Barta bounds for the odd (2,0) level of charges 2 and 1 in a plane at R = 10

An electron in ℝ² has H = −½Δ − 2/r_A − 1/r_B in atomic units, with A and B fixed 10 apart. With ξ = (r_A+r_B)/10 and η = (r_B−r_A)/10, the odd (2,0) state is y f(ξ)g(η), y being the coordinate across the axis, where f has 2 nodes and g has no node. We enclose its energy E without any integral.

Bounds are rounded outwards (lower ones down, upper ones up). Gaps come from the printed bounds.

For E = −(1/50)p², 2r_Ar_B(H−E) acts on fg as the sum of
X = −(ξ²−1)∂² − 3ξ∂ + p²(ξ²−1) − 30ξ and Y = −(1−η²)∂² + 3η∂ + p²(1−η²) − 10η.
X's third eigenvalue α and Y's lowest β grow with p and cancel at this level, so α + β ≥ 0 at some p proves E ≥ −(1/50)p². Barta's inequality, applied between the nodes, keeps them within the ranges of Xf/f and Yg/g for trial functions with the right numbers of nodes. These ratios have poles unless Xf and Yg vanish at the nodes.

From below, take p = 3.4, t = (ξ−1)/(ξ+1) in [0,1), and f = (ξ+1)^(2.92) e^(−3.4ξ)h(t). Then Xf/f has the term (6.8×4.42 − 30)ξ ≥ 0.056, and the rest is −24.236 − 9.9864t − [t(1−t)²h″ + (1.5 − 9.76t − 5.34t²)h′]/h. Put h = (t−0.079)(t−0.27)exp(∫v dt) with v ≈ 0.0382 + 0.0884t, which makes Xf vanish at 0.079 and 0.27. That makes the rest
0.2496 − 1.1218t + 1.7330t² + 0.0343t³ + 0.0089t⁴ − 0.0078t⁵,
whose turning and end values are 0.2496 at t = 0, 0.0693 at 0.32 and 0.8962 at 1. Adding the ξ term's 0.056, α ≥ 0.125.
Put g = exp(∫v dη) with v = 3.33. Then Yg/g = 11.56 − 10η − 11.56η² − (1−η²)(11.0889) + 3η(3.33)
= 0.4711 − 0.01η − 0.4711η²,
whose turning and end values are 0.0100 at η = −1, 0.4712 at −0.01 and −0.0100 at 1. So β ≥ −0.010, α + β ≥ 0.115, and E ≥ −(1/50)(3.4)² ≥ −0.2312. Here and below, coefficients are shown rounded, but each step and value uses the exact ones.

From above, take p = 3.378, and f = (ξ+1)^(2.94) e^(−3.378ξ)h(t). Then Xf/f has the term (6.756×4.44 − 30)ξ ≤ −0.00336, and the rest is −24.2726 − 10.1136t − [t(1−t)²h″ + (1.5 − 9.632t − 5.38t²)h′]/h. Put h = (t−0.0801)(t−0.2723)exp(∫v dt) with v ≈ 0.0881 − 0.0533t, which makes Xf vanish at 0.0801 and 0.2723. That makes the rest
−0.1696 + 0.4102t − 0.8621t² − 0.0496t³ + 0.0151t⁴ − 0.0028t⁵,
whose turning and end values are −0.1696 at t = 0, −0.1214 at 0.23 and −0.6589 at 1. Adding the ξ term's −0.00336, α ≤ −0.124.
Put g = exp(∫v dη) with v = 3.368. Then Yg/g = 11.4109 − 10η − 11.4109η² − (1−η²)(11.3434) + 3η(3.368)
= 0.0675 + 0.104η − 0.0675η²,
whose turning and end values are −0.1040 at η = −1, 0.1075 at 0.77 and 0.1040 at 1. So β ≤ 0.108, α + β ≤ −0.016, and E ≤ −(1/50)(3.378)² ≤ −0.22821.

At p = 3.4, α's floor 0.125 becomes −5.43 with the node 0.079 at 0.069, −100.49 with the node 0.079 at 0.089, −62.06 with the node 0.27 at 0.26 and −2.56 with the node 0.27 at 0.28. At p = 3.4, β's floor −0.010 becomes −10.00 without the coefficient 3.33. Without (ξ+1)^(2.92), Xf/f would fall like −19.8ξ and give no bound.

Tuning p, the nodes and the polynomials in the two exponents, of the listed degrees in t and η, gives these bounds on E. It starts from a fit to the finite-difference results below. The slack is how far the floors lie under α and β at the true p.
degrees | lower | upper | gap/(−E) | slack under α, β | time
2, 0 | −0.319 | −0.157 | 71% | 0.0002, 10 | 0.2 s
2, 1 | −0.22941 | −0.22853 | 0.39% | 0.0002, 0.1 | 0.1 s
3, 2 | −0.228622 | −0.228544 | 0.034% | <10⁻⁶, 0.01 | 0.2 s
3, 3 | −0.228558 | −0.228546 | 0.0053% | <10⁻⁶, 0.002 | 0.2 s
4, 4 | −0.2285482 | −0.2285466 | 0.00070% | <10⁻⁶, 0.0002 | 0.2 s
5, 6 | −0.228546812 | −0.228546738 | 3.2×10⁻⁵% | <10⁻⁶, 8×10⁻⁶ | 0.3 s

Finite differences, uncertified, give E ≈ −0.228547 and α = −β ≈ −0.1113, with f vanishing at t ≈ 0.080 and 0.272.